Boundary terms in a cluster bound for the Hubbard model with correlated hopping on the face-centred cubic lattice at n = 7/8

Spin-½ electrons move on an infinite three-dimensional lattice. The bond vectors, in the lattice basis, are (1,0,0), (0,1,0), (0,0,1), (1,0,−1), (1,−1,0), (0,1,−1). Each site has twelve bonds.

  H = Σ_bonds [−t T_ij + κ(X_ij + X_ji)] + Σ_sites U d_i,

with T_ij = Σ_σ (c†_iσ c_jσ + h.c.), n_i = n_i↑ + n_i↓, d_i = n_i↑ n_i↓ and X_ij = Σ_σ (c†_iσ c_jσ + h.c.) n_i,−σ. Here t = 1, κ = 0.6 and U = 5. There are n = 7/8 electrons per site, and e is the ground-state energy per site.

Take the cluster 011 012 021 101 110 111, with sites numbered 1 to 6 in that order. Sites are named by position, so 100 is the site at (1,0,0). Which equalities between the means of equivalent operators raise its lower bound on e most, starting from equal weights?

Bounds are rounded outwards (lower ones down, upper ones up). Gaps and percentages come from the printed numbers.

Averaging a ground state over the lattice's symmetries keeps its energy and gives equivalent terms equal means. So if a cluster operator h has the same total coefficient, for each type of term, as one cell of H − μ Σ n_i, then e − 0.875μ = ⟨h⟩, which is at least the lowest level λ of h over all sectors of particle number and Sᶻ. Each bound has its own best μ, and a cluster's means refer to a mixture of the lowest states of h with the right density. The cluster has the bonds 12 13 14 15 16 23 26 36 45 46 56. Equal weights give
  h = −(6/11)(T_12 + T_13 + T_14 + T_15 + T_16 + T_23 + T_26 + T_36 + T_45 + T_46 + T_56) + (5/6)(d_1 + d_2 + d_3 + d_4 + d_5 + d_6) + (18/55)(X_12 + X_13 + X_14 + X_15 + X_16 + X_21 + X_23 + X_26 + X_31 + X_32 + X_36 + X_41 + X_45 + X_46 + X_51 + X_54 + X_56 + X_61 + X_62 + X_63 + X_64 + X_65) − μ[(1/6)(n_1 + n_2 + n_3 + n_4 + n_5 + n_6)],
and e ≥ −2.0650 at μ ≈ 5.25. The largest sector has 400 states. Some of the means that should agree are (uncertified)
  d_1 0.162, d_2 0.142;
  T_12 0.474, T_16 0.488, T_23 0.939;
  X_12 0.024, X_16 −0.041, X_21 0.061, X_23 0.270;
  n_1 0.792, n_2 0.916.

Upper bounds come from trial states. Uncorrelated sites, filled at random so as to minimize just the on-site terms, have energy 0. A Hartree–Fock state (local spins up to 0.40, a net spin of 0.03 per site) gives e ≤ −0.6667. Separate rods holding 13/24 of the bonds, in matrix-product states of bond dimension 50, give e ≤ −0.5725. A gap is the distance from a lower bound to −0.6667, relative to the energy 0.6667 gained over the uncorrelated sites.

If operators F and G are equivalent in the lattice, a multiple of F − G may be added to h, and the best one forces ⟨F⟩ = ⟨G⟩. Below, operators are averaged over the permutations generated by (4 5), (2 3), (2 4)(3 5) and (1 6). We write S_i for the spin at i, Y_ij = Σ_σ (c†_iσ c_jσ + h.c.)(n_i,−σ − n_j,−σ)², S_ij = ½ c†_i σ c_j + h.c. (σ being the Pauli matrices) and R_kij = c†_k↑ c†_k↓ (c_i↓ c_j↑ + c_j↓ c_i↑) + h.c. For the five types of operator whose means disagree most, among simple ones on up to three orbitals, imposing just the most violated relation gives
  Y_23 − Y_16, with mean 0.518: e ≥ −2.0095;
  T_23 − T_12, with mean 0.465: e ≥ −2.0146;
  n_1 T_23 − n_1 T_26, with mean 0.348: e ≥ −2.0220;
  X_23 − X_16, with mean 0.311: e ≥ −2.0313;
  S_1·S_2 − S_2·S_3, with mean 0.272: e ≥ −1.8312.
Each step below makes such trials and keeps the best, reoptimizing all coefficients. An arrow is a translation, and ~ another symmetry.
step | F | G | their sites | ⟨F⟩, ⟨G⟩ before | both after | lower bound | its rise as a share of the starting gap
1 | S_1·S_2 | S_2·S_3 | 011 012 ~ 012 021 | −0.053, −0.325 | −0.076 | −1.8312 | 17%
2 | n_2 | n_1 | 012 → 011 | 0.972, 0.682 | 0.875 | −1.7965 | 2.5%
3 | n_1 d_6 | n_1 d_2 | 011 111 ~ 011 012 | 0.157, 0.064 | 0.089 | −1.7757 | 1.5%
4 | S_2·S_16 | S_2·S_13 | 012 011 111 ~ 012 011 021 | −0.065, −0.160 | −0.128 | −1.7580 | 1.3%
5 | n_1 S_2·S_3 | n_2 S_1·S_6 | 011 012 021 ~ 012 011 111 | −0.019, −0.112 | −0.079 | −1.7420 | 1.1%
6 | Y_23 | Y_12 | 012 021 ~ 011 012 | 0.554, 0.273 | 0.288 | −1.7273 | 1.1%
7 | X_12 | X_16 | 011 012 ~ 011 111 | 0.073, −0.066 | 0.057 | −1.7078 | 1.4%
8 | T_16 | T_23 | 011 111 ~ 012 021 | 0.614, 0.414 | 0.474 | −1.6887 | 1.4%
9 | R_126 | R_216 | 011 012 111 ~ 012 011 111 | 0.027, −0.021 | 0.002 | −1.6832 | 0.4%
10 | n_2 n_3 | n_1 n_6 | 012 021 ~ 011 111 | 0.779, 0.717 | 0.736 | −1.6747 | 0.6%
11 | d_1 T_26 | d_2 T_16 | 011 012 111 ~ 012 011 111 | 0.087, 0.050 | 0.097 | −1.6700 | 0.3%
12 | X_21 | X_23 | 012 011 ~ 012 021 | 0.076, 0.006 | 0.061 | −1.6656 | 0.3%
13 | T_23 | T_12 | 012 021 ~ 011 012 | 0.526, 0.425 | 0.478 | −1.6494 | 1.2%
14 | Y_23 | Y_16 | 012 021 ~ 011 111 | 0.298, 0.242 | 0.293 | −1.6453 | 0.3%
15 | d_1 | d_2 | 011 → 012 | 0.125, 0.107 | 0.115 | −1.6330 | 0.9%

Steps 1, 3, 4, 5, 6, 9, 10, 11 and 14 bring in operators that h did not contain. Rounded to three decimals, the final certificate, at μ = 4.923, adds to h
  0.784(S_1·S_2 − S_2·S_3) + 0.609(n_2 − n_1) − 0.202(n_1 d_6 − n_1 d_2) + 0.729(S_2·S_16 − S_2·S_13) + 0.499(n_1 S_2·S_3 − n_2 S_1·S_6) + 0.022(Y_23 − Y_12) + 0.352(X_12 − X_16) + 0.201(T_16 − T_23) + 0.387(R_126 − R_216) + 0.19(n_2 n_3 − n_1 n_6) + 0.109(d_1 T_26 − d_2 T_16) + 0.472(X_21 − X_23) + 0.477(T_23 − T_12) + 0.196(Y_23 − Y_16) + 1.346(d_1 − d_2).
With 0, 1, 2, … electrons the lowest levels are about 0.00, −3.00, −5.30, −5.89, −5.941, −5.940, −5.941, −5.941, −5.941, −5.88, −5.84, −5.26, −4.85. The proved minimum gives e ≥ −5.9410 + 4.923 × 0.875 ≥ −1.6334. A separate certificate, not shown, has less rounded coefficients, and its own minimum over all particle numbers gives −1.6330.

Optimizing the weights of H's terms imposes 7 relations and gives −1.8055. Whole families, with P_ij = c†_i↑ c†_i↓ c_j↓ c_j↑ + h.c., add to that:
family | more relations | lower bound | share of that gap closed
+ S_k·S_ij | 3 | −1.6727 | 12%
+ S_i·S_j | 2 | −1.6835 | 11%
+ n_k S_i·S_j | 3 | −1.7129 | 8.1%
+ d_k S_i·S_j | 3 | −1.7597 | 4.0%
+ d_i d_j | 2 | −1.7871 | 1.6%
+ n_i n_j | 2 | −1.7893 | 1.4%
+ n_i d_j | 3 | −1.7951 | 0.9%
+ n_k n_i n_j | 1 | −1.8002 | 0.5%
+ n_k T_ij | 3 | −1.8007 | 0.4%
+ d_k T_ij | 3 | −1.8014 | 0.4%
+ R_kij | 3 | −1.8029 | 0.2%
+ Y_ij | 2 | −1.8044 | 0.1%
+ the families on up to two orbitals together | 13 | −1.6641 | 12%
+ the families on up to three orbitals together | 32 | −1.5829 | 20%
The first eight families' largest mismatches at the optimized weights are S_2·S_16 −0.078 against S_2·S_13 −0.179; S_1·S_2 −0.046 against S_2·S_3 −0.310; n_2 S_1·S_3 −0.024 against n_1 S_2·S_3 −0.253; d_2 S_1·S_3 −0.012 against d_1 S_2·S_3 −0.046; d_2 d_3 0.041 against d_1 d_2 0.007; n_2 n_3 0.800 against n_1 n_2 0.716; n_2 d_3 0.136 against n_1 d_2 0.097; n_1 n_2 n_3 0.606 against n_1 n_2 n_6 0.559.
The family P_ij, with two relations, gains next to nothing alone and has no row. The last row took 1 s from a warm start, and the 15 chosen relations reach 90% of its gain over their starting point.

The gap 0.9162 of the best bound splits among the terms of H by the difference of their uncertified means:
term | coefficient per site | mean in the bound | in the best trial state | part of the gap
d_i | 5 | 0.1091 | 0.0350 | −0.371
T_ij | −6 | 0.4581 | 0.2421 | 1.296
X_ij | 7.2 | 0.0861 | 0.0848 | −0.009

Result: −1.5829 ≤ e ≤ −0.6667, a gap of 137%. The lower bound comes from adding the families on up to three orbitals together, by a separate certificate that is not shown.